Order of two Bloch levels at X in a rectangular lattice with plane group pm

A particle in the infinite continuum has H = −∇² + V, with

V = −0.1 C₁ + 0.05 C₂ − 0.05 C₃
C₁ = sin y
C₂ = cos x cos y
C₃ = cos x sin y

The coordinates are the phases bᵢ·r of the cell's reciprocal basis, so ∇² = ∂x² + 0.5∂y², with energies in units of ħ²b₁²/2m. Reciprocal vectors G = (h, j) have integer entries, and |G|² = h² + 0.5j².

At Bloch vector k = (1/2, 0), sector A is even under (x, y) → (−x, y). Sector B is odd under (−x, y). Bound their lowest levels, E_A and E_B, and Δ = E_B − E_A.

Bounds are rounded outwards (lower ones down, upper ones up). Percentages, and bounds on Δ for this V, come from the printed numbers.

Term by term V ≥ −(0.1×1 + 0.05×1 + 0.05×1) = −0.2, and subdividing the cell proves V ≥ v = −0.159.

Sector A has symmetrized waves of kinetic energy 0.25, 0.75, 0.75, …, of which ten are needed.

function | kinetic energy t | mean square
f₁ = cos(x/2) | 0.25 | 1/2
f₂ = cos(x/2) cos y | 0.75 | 1/4
f₃ = cos(x/2) sin y | 0.75 | 1/4
f₄ = cos(3x/2) | 2.25 | 1/2
f₅ = cos(x/2) cos 2y | 2.25 | 1/4
f₆ = cos(x/2) sin 2y | 2.25 | 1/4
f₇ = cos(3x/2) cos y | 2.75 | 1/4
f₈ = cos(3x/2) sin y | 2.75 | 1/4
f₉ = cos(3x/2) cos 2y | 4.25 | 1/4
f₁₀ = cos(3x/2) sin 2y | 4.25 | 1/4

C₁f₁ = f₃
C₂f₁ = (1/2) f₂ + (1/2) f₇
C₃f₁ = (1/2) f₃ + (1/2) f₈
Vf₁ = 0.025 f₂ − 0.125 f₃ + 0.025 f₇ − 0.025 f₈
C₁f₃ = (1/2) f₁ − (1/2) f₅
C₂f₃ = (1/4) f₆ + (1/4) f₁₀
C₃f₃ = (1/4) f₁ + (1/4) f₄ − (1/4) f₅ − (1/4) f₉
Vf₃ = −0.0625 f₁ − 0.0125 f₄ + 0.0625 f₅ + 0.0125 f₆ + 0.0125 f₉ + 0.0125 f₁₀

So f₁ has energy θ = 0.25, and squared couplings (after normalization) w₂ = 0.025²/2 = 0.0003125, w₃ = 0.125²/2 = 0.0078125, w₇ = 0.025²/2 = 0.0003125 and w₈ = 0.025²/2 = 0.0003125. Orthogonal to f₁ and f₃, H ≥ t + v ≥ 0.75 − 0.159 = 0.591. So E = 0.2336 is a lower bound if the Schur complement of H − E on f₁ and f₃ is nonnegative. Each other function lowers that by at most the product of its couplings over t + v − E, which leaves 1/2 × [[a, b], [b, c]], with
a = 0.0164 − 0.0003125/0.3574 − 0.000625/2.3574 ≥ 0.01526
c = 0.2582 − 0.0021875/1.8574 − (1/6400)/3.8574 ≥ 0.25698
b = −0.0625
As a > 0 and ac ≥ b², E_A ≥ 0.2336. From above, f₁ + u f₃ has energy (0.25 − 0.125 u + 0.375 u²)/(1 + 0.5 u²), and u = 0.24 gives E_A ≤ 0.2349.

Sector B starts at t = 0.25, 0.75, 0.75, …, of which ten are needed.

function | t | mean square
g₁ = sin(x/2) | 0.25 | 1/2
g₂ = sin(x/2) sin y | 0.75 | 1/4
g₃ = sin(x/2) cos y | 0.75 | 1/4
g₄ = sin(3x/2) | 2.25 | 1/2
g₅ = sin(x/2) sin 2y | 2.25 | 1/4
g₆ = sin(x/2) cos 2y | 2.25 | 1/4
g₇ = sin(3x/2) sin y | 2.75 | 1/4
g₈ = sin(3x/2) cos y | 2.75 | 1/4
g₉ = sin(3x/2) sin 2y | 4.25 | 1/4
g₁₀ = sin(3x/2) cos 2y | 4.25 | 1/4

C₁g₁ = g₂
C₂g₁ = −(1/2) g₃ + (1/2) g₈
C₃g₁ = −(1/2) g₂ + (1/2) g₇
Vg₁ = −0.075 g₂ − 0.025 g₃ − 0.025 g₇ + 0.025 g₈
C₁g₂ = (1/2) g₁ − (1/2) g₆
C₂g₂ = −(1/4) g₅ + (1/4) g₉
C₃g₂ = −(1/4) g₁ + (1/4) g₄ + (1/4) g₆ − (1/4) g₁₀
Vg₂ = −0.0375 g₁ − 0.0125 g₄ − 0.0125 g₅ + 0.0375 g₆ + 0.0125 g₉ + 0.0125 g₁₀

Here θ = 0.25, and w₂ = 0.075²/2 = 0.0028125, w₃ = 0.025²/2 = 0.0003125, w₇ = 0.025²/2 = 0.0003125 and w₈ = 0.025²/2 = 0.0003125. Keeping g₁ and g₂, with E = 0.2432 below 0.75 − 0.159:
a = 0.0068 − 0.0003125/0.3478 − 0.000625/2.3478 ≥ 0.00563
c = 0.2534 − 0.0009375/1.8478 − (1/6400)/3.8478 ≥ 0.25285
b = −0.0375
As a > 0 and ac ≥ b², E_B ≥ 0.2432. From above, g₁ + u g₂ has energy (0.25 − 0.075 u + 0.375 u²)/(1 + 0.5 u²), and u = 0.15 gives E_B ≤ 0.2445.

So far 0.0083 ≤ Δ ≤ 0.0109, which already puts A lower. Now let P project on a sector's n functions of least kinetic energy, listed above or not. Ritz's upper bound ignores the rest. Schur's lower bound keeps the couplings to them, but lowers V to −0.159 among them. Aronszajn's lowers W = V + 0.159 ≥ 0 to WP(PWP)⁻¹PW, and also bounds the second level, which Temple's inequality needs.

sector | n | Ritz (upper) | Schur | Aronszajn | Temple | (upper − best lower)/splitting | time
A | 1 | 0.250 | 0.227 | 0.230 | 0.224 | 208% | 4 ms
A | 3 | 0.23425 | 0.23391 | 0.23391 | 0.23278 | 3.5% | 3 ms
A | 8 | 0.2339364 | 0.2339330 | 0.2339331 | 0.2339115 | 0.034% | 4 ms
A | 21 | 0.23393323 | 0.23393322 | 0.23393322 | 0.23393321 | 0.00010% | 4 ms
B | 1 | 0.2500 | 0.2408 | 0.2413 | 0.2390 | 90% | 4 ms
B | 3 | 0.24383 | 0.24355 | 0.24355 | 0.24255 | 2.9% | 4 ms
B | 8 | 0.2435695 | 0.2435679 | 0.2435679 | 0.2435576 | 0.017% | 4 ms
B | 21 | 0.24356797 | 0.24356796 | 0.24356796 | 0.24356796 | 0.00010% | 4 ms

Hence 0.00963473 ≤ Δ ≤ 0.00963475, and A is lower. Among all the levels at this k (uncertified), E_A is band 1 and E_B is band 2.

First-order perturbation theory gives Δ = 0, missing the splitting. Second order gives 0.25 − 0.008125/0.5 − 0.000625/2.5 ≈ 0.233500 for A, which is provably too low, by about 4.5% of |Δ|. For B it gives 0.25 − 0.003125/0.5 − 0.000625/2.5 ≈ 0.243500, which is provably too low, by about 0.71% of |Δ|.

By Hellmann–Feynman, ⟨C⟩ is a level's slope in that term's amplitude. Every term has mean 0 in f₁ and g₁. The means in the converged states are uncertified, and the last column is proved.

term | mean in state A | in state B | Δ without the term
C₁ | 0.24 | 0.15 | [−0.000001, 0.000001]
C₂ | −0.03 | −0.03 | [0.00965, 0.00966]
C₃ | 0.12 | −0.07 | [−0.000001, 0.000001]